Four neutrons in the 0i13/2 shell with a quadrupole force: bounds on the lowest I = 14 level

Four neutrons occupy one j = 13/2 orbit, a finite basis of 14 states. In MeV,
H = −n₀ − 0.82 n₂ − 0.44 n₄ + 0.02 n₆ + 0.41 n₈ + 0.48 n₁₀ − 0.05 n₁₂,
where n_J counts the pairs of angular momentum J = 0, 2, …, 12. The pair energies are those of a pure quadrupole–quadrupole attraction, rounded. Bound E, the lowest of the three levels with total spin I = 14.

Bounds are rounded outwards (lower ones down, upper ones up), and the certificate's collected terms down. Gaps and percentages come from the printed numbers.

⟨H⟩ depends only on the mean n_J ≥ 0, so minimizing it under any conditions that every state obeys bounds E from below. There are 4·3/2 = 6 pairs, so E ≥ 6·(−1) = −6. Written as a sum over pairs, I² fixes X = 6 n₂ + 20 n₄ + 42 n₆ + 72 n₈ + 110 n₁₀ + 156 n₁₂ at I(I + 1) + 4·2·j(j + 1) = 210 + 390 = 600. These sum rules give −2.35, at n₀ = 28/13 and n₁₂ = 50/13.

The square of the rank-k multipole operator (k = 2, …, 13) can't be negative. Recoupled into pairs, it is G_k = 4 + 2 Σ R_k(J) n_J ≥ 0, with R_k(J) = −14{13/2 13/2 J; 13/2 13/2 k} (a 6j symbol). With v particles unpaired (the seniority), the quasi-spin Casimir gives n₀ = (4 − v)(12 − v)/28. Only v = 4 occurs here, so n₀ = 0.

Of these 13 inequalities the minimum violates seven. Each step imposes the violated one that raises the bound most. Only the closest runners-up are named, and bounds come from the unrounded minima.
1. G₃ = 4 − (48620 n₀ + 31603 n₂ + 2105 n₄ − 19994 n₆ − 16654 n₈ + 10725 n₁₀ + 17303 n₁₂)/24310 is −3.05 there. Imposing G₃ ≥ 0 gives E ≥ −1.61, at n₂ ≈ 0.997, n₄ ≈ 1.37 and n₁₂ ≈ 3.63. In its place, n₀ ≤ 0 would give −2.03, G₅ (which was −3.4) would give −2.03 and G₁₃ (which was −0.31) would give −2.28.
Now all 13 hold. For a certificate, subtract the conditions with rounded multipliers, collect terms, and give all 6 pairs the lowest coefficient:
H ≥ H − 0.266 G₃ − 0.00409 (X − 600)
≥ 1.390 − 0.468 n₀ − 0.499 n₂ − 0.499 n₄ − 0.371 n₆ − 0.067 n₈ + 0.147 n₁₀ − 0.499 n₁₂
≥ 1.390 − 6·0.499 ≥ −1.61.
Leaving out one group at a time, the linear program falls to −2.03 without the odd-rank G_k, and can spare seniority or the even-rank G_k.

Trial states in this sector bound E from above. The best I = 14 vector in 9 determinants (3 ms), with n_J ≈ 0, 0.80, 0.13, 0.68, 0.81, 1.15, 2.43, gives E ≤ 0.06. (A state of greatest G₂ does as well, to two decimals.) The best vector's excess of 1.67 MeV over −1.61 comes from the certificate's terms (multiplier times value in the unrounded state), led by 0.646·1.15 for n₁₀ (44%), 0.266·1.82 for G₃ (29%), 0.432·0.808 for n₈ (21%) and 0.128·0.676 for n₆ (5%). The other 1% is rounding.

For O of the form a†a†a† (T1) or a†a†a (T2), the three-body terms of O†O + OO† ≥ 0 cancel, which leaves 34 matrix conditions on the n_J, of size ≤ 7. Step 1 violates nine, above all T2 at rank 7/2. That one implies 68 n₀ + 41 n₂ + 29 n₄ + 50 n₆ + 61 n₈ + 126 n₁₀ − 60 n₁₂ ≥ 0, where step 1 has −137, and this cut alone gives −1.06. With all 34, a minimum (uncertified) has n_J ≈ 0, 0.95, 0.62, 0.53, 0.17, 0.76, 2.97.
conditions | E ≥ | gap | time
sum rules | −2.35 | 163% | <1 ms
linear program | −1.61 | 113% | <1 ms
+ T1 | −1.61 | 113% | 10 ms
+ T2 | −0.76 | 55% | 40 ms
Gaps to the upper bound are shares of the 1.48 MeV spread of the pair energies. So −0.76 ≤ E ≤ 0.06 MeV, with the lower bound from the T2 row, whose own certificate isn't printed.

Nearby spins have these numbers of levels, two lower bounds and upper bound.
I | levels | linear program | + T1, T2 | E ≤
10 | 5 | −2.02 | −1.48 | −1.08
11 | 3 | −1.93 | −1.32 | −0.72
12 | 4 | −1.83 | −1.15 | −0.41
13 | 2 | −1.72 | −0.96 | 0.00
14 | 3 | −1.61 | −0.76 | 0.06
15 | 1 | −1.48 | −0.54 | 0.70
16 | 2 | −1.35 | −0.31 | 0.47
17 | 1 | −1.19 | −0.07 | 1.38
A further trial vector, of unrestricted spin, puts the ground state at or below −2.06. Run on all 19 possible spins, listed or not, the linear program leaves I ≤ 9 for it, the least bound among the rest being −2.02 at I = 10. Adding T1 and T2 leaves I ≤ 4, the least bound among the rest being −2.01 at I = 5.